Casimir bounds for Cu₆Cr₅ as an 11-site fragment of the kagome lattice

Sites 1, 4, 7, 8, 10, 11 are Cu²⁺ (s = 1/2); sites 2, 3, 5, 6, 9 are Cr³⁺ (s = 3/2). H = Σ J Sᵢ·Sⱼ over 15 bonds (model values, cm⁻¹):
J = 30 on 10–11
J = 20 on 1–2, 1–5, 3–4, 4–6, 7–8, 7–9, 8–9
J = 10 on 2–5, 3–6, 5–7, 6–8, 9–10, 9–11
J = 6 on 2–3
Bound E₀, the lowest of its 65,536 energies, by splitting H into solvable pieces.

Bounds are rounded outwards (lower ones down, upper ones up). Gaps, the slack and its shares come from the printed numbers.

If H is a sum of pieces, E₀ is at least the sum of their lowest eigenvalues. S(A) sums the spins on the sites A, so S(A)² = Σ s(s+1) + 2Σ Sᵢ·Sⱼ. Two such spins of sizes a and b, coupled to c (written a ⊗ b → c), have S(A)·S(B) = [c(c+1) − a(a+1) − b(b+1)]/2. Images are under the 4 symmetries generated by (10 11) and (1 4)(2 3)(5 6)(7 8).

Minimizing each bond, E₀ ≥ −6×20×(1/2)×(3/2 + 1) − 6×(3/2)×(3/2 + 1) − 2×10×(3/2)×(3/2 + 1) − 4×10×(1/2)×(3/2 + 1) − 20×(1/2)×(1/2 + 1) − 30×(1/2)×(1/2 + 1) = −335. That would need S₂·S(1,3,5) = −1.25 − 2×3.75 = −8.75, below its minimum −6.75.

A star is a site with some of its neighbours. A linear program shares the couplings among stars:
  3 S₂·S(1,3,5) ≥ −3×(3/2)×(7/2 + 1) = −20.25; likewise S₃·S(2,4,6)
  10 S₇·S(5,8,9) ≥ −10×(1/2)×(7/2 + 1) = −22.5; likewise S₈·S(6,7,9)
  15 S₁·S(2,5) ≥ −15×(1/2)×(3 + 1) = −30; likewise S₄·S(3,6)
  2 S₂·S(1,5) ≥ −2×(3/2)×(2 + 1) = −9; likewise S₃·S(4,6)
  5 S₅·S(1,2) ≥ −5×(3/2)×(2 + 1) = −22.5; likewise S₆·S(3,4)
  10 S₉·S(7,8) ≥ −10×1×(3/2 + 1) = −25
  10 S₁₀·S(9,11) ≥ −10×(1/2)×(2 + 1) = −15; likewise S₁₁·S(9,10)
  10 S₁₀·S₁₁ ≥ −10×(1/2)×(1/2 + 1) = −7.5
Pairs in several pieces get their full J: 15 + 3 + 2 = 20 on 1–2; 15 + 5 = 20 on 1–5; 2×3 = 6 on 2–3; 5 + 3 + 2 = 10 on 2–5; 2×10 = 20 on 7–8, 7–9; 3×10 = 30 on 10–11 (and pairs equivalent by symmetry). So E₀ ≥ −2×20.25 − 2×22.5 − 2×30 − 2×9 − 2×22.5 − 25 − 2×15 − 7.5 = −271. No weights do better: ⟨Sᵢ·Sⱼ⟩ = −1 on 1–2, 1–5, 3–4, 4–6; −2.25 on 2–3; −3.5 on 2–5, 3–6; −0.75 on 5–7, 6–8, 9–10, 9–11, 10–11; −0.25 on 7–8; −1.25 on 7–9, 8–9 obeys all such inequalities at this energy. But it makes S(1,2,5)² = 8.25 + 2×(−2×1 − 3.5) = −2.75, below its minimum 0.75.

Adding triangles:
  5 S₇·S(5,8,9) ≥ −5×(1/2)×(7/2 + 1) = −11.25; likewise S₈·S(6,7,9)
  10 S₁·S(2,5) ≥ −10×(1/2)×(3 + 1) = −20; likewise S₄·S(3,6)
  5 S(1,2,5)² ≥ 5×(1/2)×(3/2) = 3.75; likewise S(3,4,6)²
  5 S₇·S(5,9) ≥ −5×(1/2)×(3 + 1) = −10; likewise S₈·S(6,9)
  5 S(7,8,9)² ≥ 5×(1/2)×(3/2) = 3.75
  5 S(9,10,11)² ≥ 5×(1/2)×(3/2) = 3.75
  6 S₂·S₃ ≥ −6×(3/2)×(3/2 + 1) = −22.5
  20 S₁₀·S₁₁ ≥ −20×(1/2)×(1/2 + 1) = −15
Pairs in several pieces get their full J: 2×10 = 20 on 1–2, 1–5; 2×5 = 10 on 5–7; 10 + 2×5 = 20 on 7–8, 7–9; 20 + 10 = 30 on 10–11 (and pairs equivalent by symmetry). Subtract the squares' s(s+1) terms, 30×0.75 + 30×3.75 = 135. So E₀ ≥ −2×11.25 − 2×20 + 2×3.75 − 2×10 + 3.75 + 3.75 − 22.5 − 15 − 135 = −240.

S(A)², S(B)² and S(A)·S(B) commute, so mixed pieces are solvable too, bonded or not:
  2.5 S₂·S(1,3,5) + 0.55 S(1,3,5)² is least at 3/2 ⊗ 5/2 → 1: 2.5×(−5.25) + 0.55×8.75 = −8.3125 [2 images]
  −1.1 S₁·S(2,3) + 0.25 S(2,3)² is least at 1/2 ⊗ 1 → 3/2: −1.1×0.5 + 0.25×2 = −0.05 [2 images]
  18.6 S₁·S(2,5) + 3.75 S(2,5)² is least at 1/2 ⊗ 1 → 1/2: 18.6×(−1) + 3.75×2 = −11.1 [2 images]
  10 S₇·S(5,9) ≥ −10×(1/2)×(3 + 1) = −20; likewise S₈·S(6,9)
  10 S₉·S(7,8) + 10 S(7,8)² is least at 3/2 ⊗ 1 → 1/2: 10×(−2.5) + 10×2 = −5
  10 S₉·S(10,11) + 12.5 S(10,11)² is least at 3/2 ⊗ 1 → 1/2: 10×(−2.5) + 12.5×2 = 0
  0.3 S₁·S₅ ≥ −0.3×(1/2)×(3/2 + 1) = −0.375; likewise S₄·S₆
  −1.1 S₂·S₆ ≥ −1.1×(3/2)×(3/2) = −2.475; likewise S₃·S₅
  5 S₁₀·S₁₁ ≥ −5×(1/2)×(1/2 + 1) = −3.75
Pairs in several pieces get their full J: 18.6 + 2.5 − 1.1 = 20 on 1–2; 1.1 − 1.1 = 0 on 1–3, 2–6; 18.6 + 1.1 + 0.3 = 20 on 1–5; 2×2.5 + 2×0.5 = 6 on 2–3; 7.5 + 2.5 = 10 on 2–5; 2×10 = 20 on 7–9; 25 + 5 = 30 on 10–11 (and pairs equivalent by symmetry). Subtract the squares' s(s+1) terms, 18.2×3.75 + 46.1×0.75 = 102.825. So E₀ ≥ −2×8.3125 − 2×0.05 − 2×11.1 − 2×20 − 5 − 2×0.375 − 2×2.475 − 3.75 − 102.825 = −196.2.

Any state's mean energy bounds E₀ from above. A collinear state with 3, 5, 9 down frustrates 1–2, 4–6, 6–8, 7–8, 10–11 and gives −2×22.5 − 4×15 − 13.5 − 3×7.5 + 5 + 2×7.5 + 2×15 = −91. In a coupled state Sᵢ acts as gᵢS(A) (projection theorem), with g = 1 at first. Joining A to B adds the energy K times the product S(A)·S(B), where K = Σ J gᵢgⱼ over the bonds between them:
  Align S(7,8) to 1: g = 1/2, inner bonds 20×0.25 = 5.
  S₄ with S₆, 1/2 ⊗ 3/2 → 1: product (2 − 0.75 − 3.75)/2 = −1.25, K = 20, energy −25; g scales by (0.75 − 1.25)/2 = −1/4 and 5/4.
  S₁₀ with S₁₁, 1/2 ⊗ 1/2 → 0: product (0 − 0.75 − 0.75)/2 = −0.75, K = 30, energy −22.5.
  S₂ with S(4,6), 3/2 ⊗ 1 → 5/2: product (8.75 − 3.75 − 2)/2 = 1.5, K = 0, energy 0; g scales by (3.75 + 1.5)/8.75 = 3/5 and 2/5.
  S₁ with S₅, 1/2 ⊗ 3/2 → 1: product (2 − 0.75 − 3.75)/2 = −1.25, K = 20, energy −25; g scales by (0.75 − 1.25)/2 = −1/4 and 5/4.
  S(7,8) with S₉, 1 ⊗ 3/2 → 1/2: product (0.75 − 2 − 3.75)/2 = −2.5, K = 2×20×(1/2) = 20, energy −50.
  S(2,4,6) with S₃, 5/2 ⊗ 3/2 → 1: product (2 − 8.75 − 3.75)/2 = −5.25, K = 6×(3/5) + 20×(−1/10) + 10×(1/2) = 6.6, energy −34.65; g scales by (8.75 − 5.25)/2 = 7/4 and −3/4.
  S(1,5) with S(2,3,4,6), 1 ⊗ 1 → 0: product (0 − 2 − 2)/2 = −2, K = 20×(−1/4)×(21/20) + 10×(21/20)×(5/4) = 7.875, energy −15.75.
So E₀ ≤ 5 − 2×25 − 22.5 − 50 − 34.65 − 15.75 = −167.9, with S = 1/2 carried by S(7,8,9).

method | certified E₀ | relative gap to −177.38
15 bonds | ≥ −335.00 | 89%
+ 39 stars | ≥ −271.00 | 53%
+ 4 triangles | ≥ −240.00 | 35%
15 pieces as above | ≥ −196.20 | 11%
best mixed pieces found on pairs, ≤ 6 connected sites, stars or bicliques (0.2 s) | ≥ −193.43 | 9.0%
SDP, ⟨O†O⟩ ≥ 0 for O linear in the spins (26 moments, <0.1 s) | ≥ −240.62 | 36%
SDP, O quadratic (493 moments, 0.3 s) | ≥ −180.96 | 2.0%
collinear | ≤ −91.00 | 49%
coupled | ≤ −167.90 | 5.3%
matrix-product state (26 multiplets kept, S = 3/2, 1 s) | ≤ −177.38 | 0

Uncertified ⟨Sᵢ·Sⱼ⟩, averaged over images, in the matrix-product state (coupled state in brackets): −0.31 (0.53) on 1–2, −0.71 (−1.25) on 1–5, −2.37 (−3.15) on 2–3, −2.32 (−2.63) on 2–5, −0.61 (0.00) on 5–7, 0.20 (0.25) on 7–8, −1.13 (−1.25) on 7–9, 0.00 (0.00) on 9–10, −0.75 (−0.75) on 10–11. The last split's slack, −177.38 + 196.2 = 18.82, divides among its pieces by how far their means in that state (from unrounded correlations) exceed their minima:
piece | mean | minimum | share with images
18.6 S₁·S(2,5) + 3.75 S(2,5)² | −8.2 | −11.1 | 31%
10 S₇·S(5,9) | −17.47 | −20 | 27%
−1.1 S₂·S₆ | −1.1 | −2.475 | 15%
2.5 S₂·S(1,3,5) + 0.55 S(1,3,5)² | −7.37 | −8.3125 | 10%
−1.1 S₁·S(2,3) + 0.25 S(2,3)² | 0.74 | −0.05 | 8%
10 S₉·S(7,8) + 10 S(7,8)² | −3.6 | −5 | 7%
0.3 S₁·S₅ | −0.21 | −0.375 | 2%
10 S₉·S(10,11) + 12.5 S(10,11)² | 0 | 0 | 0%
5 S₁₀·S₁₁ | −3.75 | −3.75 | 0%